A local energy with a node for a Coulomb-plus-cubic potential in four dimensions

(a) A particle in four dimensions has H = −∇² + V with V = 4r³ − 4/r (ħ²/2m = 1). E₀ < E₁ < … are its levels among radial states. Bound the excited level E₁.
(b) E₀ < E₁ < … are its levels with angular momentum ℓ = 1. The rest is as in (a).

Bounds are rounded outwards (lower ones down, upper ones up). Gaps and percentages come from the rounded numbers as printed.

(a) Here ∇²ψ = ψ″ + 3ψ′/r, with weight r³.

Let ξ = P exp(−∫W dr) have one node. States that vanish at ξ's node form a subspace of codimension one, on which Barta's argument works on each side, so E₁ ≥ inf U with U = Hξ/ξ = V + div W − W² + (2WP′ − ∇²P)/P and div W = W′ + 3W/r. W is chosen to cancel the pole, and primes mean d/dr.

Take P = r − 3/4 and W = 8r/3. Then
  2WP′ − ∇²P = 16r/3 − 3/r = (16/3 + 4/r)(r − 3/4)
  V + div W − W² = 4r³ − 64r²/9 + 32/3 − 4/r
  U = 4r³ − 64r²/9 + 16
  U − 38/3 = 4r³ − 64r²/9 + 10/3 = (r − 6/5)²(4r + 16/45) + (32/15)(r − 23/20)² ≥ 0
so E₁ ≥ 38/3 > 12.66.

Upper bound. The eigenvalues of H on any two-dimensional subspace, its Ritz values, lie above E₀ and E₁ in turn. Take φ = r² e^(−5r) and the orthogonal χ = (r − 4/5)φ. Matrix elements are taken as (g, Hh) = ∫(g′h′ + Vgh). Averaging over the normalized φ², ⟨rⁿ⁺¹⟩/⟨rⁿ⟩ = (n + 8)/10, so ⟨1/r²⟩ = 50/21, ⟨1/r⟩ = 10/7, ⟨r⟩ = 4/5, ⟨r²⟩ = 18/25, ⟨r³⟩ = 18/25, ⟨r⁴⟩ = 99/125 and ⟨r⁵⟩ = 594/625. Then
  (φ, Hφ) = ⟨4r³ + 25 − 24/r + 4/r²⟩ = 72/25 + 25 − 240/7 + 200/21 = 1637/525
  (φ, Hχ) = ⟨4r⁴ − 16r³/5 + 25r − 49 + 126/(5r) − 16/(5r²)⟩ = 396/125 − 288/125 + 20 − 49 + 36 − 160/21 = 643/2625
  (χ, Hχ) = ⟨4r⁵ − 32r⁴/5 + 64r³/25 + 25r² − 74r + 357/5 − 624/(25r) + 64/(25r²)⟩ = 2376/625 − 3168/625 + 1152/625 + 18 − 296/5 + 357/5 − 1248/35 + 128/21 = 3187/2625
  ‖χ‖² = ⟨r² − 8r/5 + 16/25⟩ = 18/25 − 32/25 + 16/25 = 2/25
The Ritz values solve (E − 1637/525)(E − 3187/210) = 413449/551250, so E₀ ≤ 6403/700 − √((12661/2100)² + 413449/551250) < 3.06 and E₁ ≤ 6403/700 + √((12661/2100)² + 413449/551250) < 15.24.

So 12.66 ≤ E₁ ≤ 15.24, a gap of 22% of the spacing E₁ − E₀ (11.5). Numerically (uncertified) E₁ ≈ 13.822. On the same scale the lower bound misses it by 10%, and the upper by 12%.

(b) Writing ψ = rYf(r), with Y a spherical harmonic, makes f a radial function in 6 dimensions, with ∇²f = f″ + 5f′/r and weight r⁵.

States that vanish at ξ's node form a subspace of codimension one, on which Barta's argument works on each side, so E₁ ≥ inf U with U = Hξ/ξ = V + div W − W² + (2WP′ − ∇²P)/P and div W = W′ + 5W/r.

Take P = r − 1 and W = 5r/2. Then
  2WP′ − ∇²P = 5r − 5/r = (5 + 5/r)(r − 1)
  V + div W − W² = 4r³ − 25r²/4 + 15 − 4/r
  U = 4r³ − 25r²/4 + 20 + 1/r
  r(U − 149/8) = 4r⁴ − 25r³/4 + 11r/8 + 1 = 4(r² − 25r/32 − 3/8)² + (143/256)(r − 124/143)² + 5/286 ≥ 0
so E₁ ≥ 149/8 > 18.62.

Take P = r − 1 and W = 8r/3 − 1/6. Then
  2WP′ − ∇²P = 16r/3 − 1/3 − 5/r = (16/3 + 5/r)(r − 1)
  V + div W − W² = 4r³ − 64r²/9 + 8r/9 + 575/36 − 29/(6r)
  U = 4r³ − 64r²/9 + 8r/9 + 767/36 + 1/(6r)
  r(U − 153/8) = 4r⁴ − 64r³/9 + 8r²/9 + 157r/72 + 1/6 = r(r − 9/8)²(4r + 17/9) + (11/144)(r − 11/8)² + 205/9216 ≥ 0
so E₁ ≥ 153/8 > 19.12.

Upper bound. Take φ = r³ e^(−6r) and the orthogonal χ = (r − 1)φ. Averaging over the normalized φ², ⟨rⁿ⁺¹⟩/⟨rⁿ⟩ = (n + 12)/12, so ⟨1/r²⟩ = 72/55, ⟨1/r⟩ = 12/11, ⟨r⟩ = 1, ⟨r²⟩ = 13/12, ⟨r³⟩ = 91/72, ⟨r⁴⟩ = 455/288 and ⟨r⁵⟩ = 455/216. Then
  (φ, Hφ) = ⟨4r³ + 36 − 40/r + 9/r²⟩ = 91/18 + 36 − 480/11 + 648/55 = 9109/990
  (φ, Hχ) = ⟨4r⁴ − 4r³ + 36r − 82 + 52/r − 9/r²⟩ = 455/72 − 91/18 + 36 − 82 + 624/11 − 648/55 = 829/3960
  (χ, Hχ) = ⟨4r⁵ − 8r⁴ + 4r³ + 36r² − 124r + 144 − 64/r + 9/r²⟩ = 455/54 − 455/36 + 91/18 + 39 − 124 + 144 − 768/11 + 648/55 = 10729/5940
  ‖χ‖² = ⟨r² − 2r + 1⟩ = 13/12 − 2 + 1 = 1/12
The Ritz values solve (E − 9109/990)(E − 10729/495) = 687241/1306800, so E₀ ≤ 10189/660 − √((12349/1980)² + 687241/1306800) < 9.16 and E₁ ≤ 10189/660 + √((12349/1980)² + 687241/1306800) < 21.72.

So 19.12 ≤ E₁ ≤ 21.72, a gap of 22% of the spacing E₁ − E₀ (11.9). Numerically (uncertified) E₁ ≈ 20.787. On the same scale the lower bounds 18.62 and 19.12 miss it by 18% and 14%, and the upper by 7.8%.